Anharmonic zero-point energy of thioformaldehyde

In dimensionless normal coordinates q ∈ ℝ⁶, without rotational and Coriolis terms, model thioformaldehyde (SMILES C=S) by H = Σωᵢ(pᵢ² + qᵢ²)/2 + V₃ + V₄ + 4Σqᵢ⁶, with pᵢ = −i∂ᵢ. In cm⁻¹, ω₁ = 3141 (C–H stretch), ω₂ = 3062 (C–H stretch), ω₃ = 1497 (bend), ω₄ = 1093 (C–S stretch), ω₅ = 1031 (bend) and ω₆ = 1004 (bend), and

V₃ = −704q₁²q₂ + 91q₁²q₃ − 366q₁q₃q₆ − 226q₂³ + 104q₂q₃² + 256q₂q₅² + 230q₂q₆² − 25q₃³ − 37q₃q₄² − 59q₃q₅² + 44q₃q₆² − 51q₄³ − 29q₄q₆²,
V₄ = 24q₁⁴ + 134q₁²q₂² − 64q₁²q₃² − 0.96q₁²q₄² − 100q₁²q₅² − 78q₁²q₆² + 263q₁q₂q₃q₆ + 21q₂⁴ − 51q₂²q₃² − 1.7q₂²q₄² − 90q₂²q₅² − 77q₂²q₆² + 1.4q₃⁴ + 1.6q₃²q₄² + 8.1q₃²q₅² + 34q₃²q₆² + 2.9q₄⁴ − 1.5q₄²q₅² + 14q₅⁴ + 19q₅²q₆² + 11q₆⁴.

These are the leading terms, rounded, of a fit to B3LYP/def2-TZVPP gradients, and the sextic wall is added by hand. Bound the lowest eigenvalue E. All claims are about this model, not about experiment.

Bounds, including any figure marked "at least", are rounded outwards (lower ones down, upper ones up), and the threshold for t is rounded up. Widths and percentages come from the printed numbers.

The wall is needed. Without it, the potential along q = t(0, 1, 1, 0, 0, 0) is 2279.5t² − 147t³ − 28.6t⁴, negative beyond t = 6.73, so a wave packet moved out there has arbitrarily low energy.

The harmonic ground state has energy 5414, plus ¾(24 + 21 + 1.4 + 2.9 + 14 + 11) + ¼(134 − 64 − 0.96 − 100 − 78 − 51 − 1.7 − 90 − 77 + 1.6 + 8.1 + 34 − 1.5 + 19) = −11.14 from V₄ and 45 from the wall. So E ≤ 5447.86. At second order, V₃'s mean slopes lower this by 396²/6124 + 18²/2994 + 91²/2186 = 29.50, and its three-quantum states by 28.16 (13.26 from q₁²q₂). The result, 5390.20, is no bound.

For polynomials Wᵢ(q), ‖(∂ᵢ + Wᵢ)ψ‖² ≥ 0 says that pᵢ² ≥ ∂ᵢWᵢ − Wᵢ². So E ≥ L if the potential plus Σωᵢ(∂ᵢWᵢ − Wᵢ²)/2 − L is a sum of squares. A semidefinite program finds W and Gram matrices of sizes 36, 26, 14 and 8, which are then made exact and checked. The slack is the distance from L to the best upper bound, 5391.60, relative to the 56.3 by which the harmonic state lies above that.

terms in Wᵢ | coefficients | L | slack | time
linear | 17 | 3126.0 | 4020% | 500 ms
linear, and qᵢ², qᵢ³ | 26 | 4467.8 | 1640% | 500 ms
any quadratic (without qᵢ³) | 62 | 3757.2 | 2900% | 900 ms
cubic in qᵢ and one other mode | 102 | 5239.2 | 271% | 700 ms
any cubic | 174 | 5365.2 | 47% | 1.1 s

Ritz's method gives E ≤ 5418.36 with up to 2 quanta (28 states), 5392.13 with up to 4 quanta (210 states), 5391.72 with up to 6 quanta (924 states) and 5391.60 with up to 10 quanta (8008 states).

The last certificate's largest terms are

W₁ ≈ 0.993q₁ − 0.148q₁q₂ − 0.053q₃q₆ + 0.024q₂q₃q₆
W₂ ≈ 0.992q₂ − 0.102 − 0.071q₂² − 0.071q₁²
W₃ ≈ 0.995q₃ − 0.071q₁q₆ + 0.039q₁q₂q₆ + 0.039q₂q₃
W₄ ≈ 1.008q₄ − 0.054 − 0.044q₄² − 0.022q₃q₄
W₅ ≈ 1.001q₅ + 0.118q₂q₅ − 0.058q₁²q₅ − 0.033q₂²q₅
W₆ ≈ 0.984q₆ + 0.117q₂q₆ − 0.09q₁q₃ + 0.051q₁q₂q₃

To first order, −704q₁²q₂ calls for 2·(−704)/9344 = −0.15 as the coefficient of q₁q₂ in W₁; the optimum has −0.15. The dual program is a relaxation: it minimizes the energy over moments of q that obey just these inequalities. The next table gives the fall in L when one Wᵢ alone is kept linear, and uncertified moments for linear W / cubic W / the best Ritz state.

mode | loss | ⟨q⟩ | ⟨q²⟩ | ⟨q⁴⟩
1 (3141) | 140 | 0 | 0.886 / 0.524 / 0.515 | 9.31 / 0.78 / 0.79
2 (3062) | 150 | −0.101 / 0.130 / 0.126 | 0.888 / 0.541 / 0.529 | 8.96 / 0.84 / 0.85
3 (1497) | 14 | −0.115 / 0.011 / 0.010 | 1.096 / 0.506 / 0.498 | 13.43 / 0.78 / 0.73
4 (1093) | 23 | 0.044 / 0.078 / 0.074 | 0.520 / 0.499 / 0.491 | 1.42 / 0.75 / 0.71
5 (1031) | 8.9 | 0 | 0.885 / 0.505 / 0.495 | 8.94 / 0.77 / 0.72
6 (1004) | 8.1 | 0 | 1.200 / 0.498 / 0.489 | 16.26 / 0.76 / 0.70

Of the first row's slack, the second row (one-mode terms) removes 59%, and the fourth (those and pairs of modes) 93%. For this model of thioformaldehyde, 5365.2 ≤ E ≤ 5391.60, a width of 0.49% of E. The harmonic value 5414 is too high by at least 22, and the second-order one is not excluded. With the wall raised from 4, the same methods give [5422, 5472] (width 50) at 12 and [5581, 5683] (width 100) at 40.

Gaps and ratios use the printed bounds unless stated. Intermediate decimals and uncertified values are each rounded from full precision. The final lower bound is the row 'any cubic', and needs its whole certificate, not just the terms printed.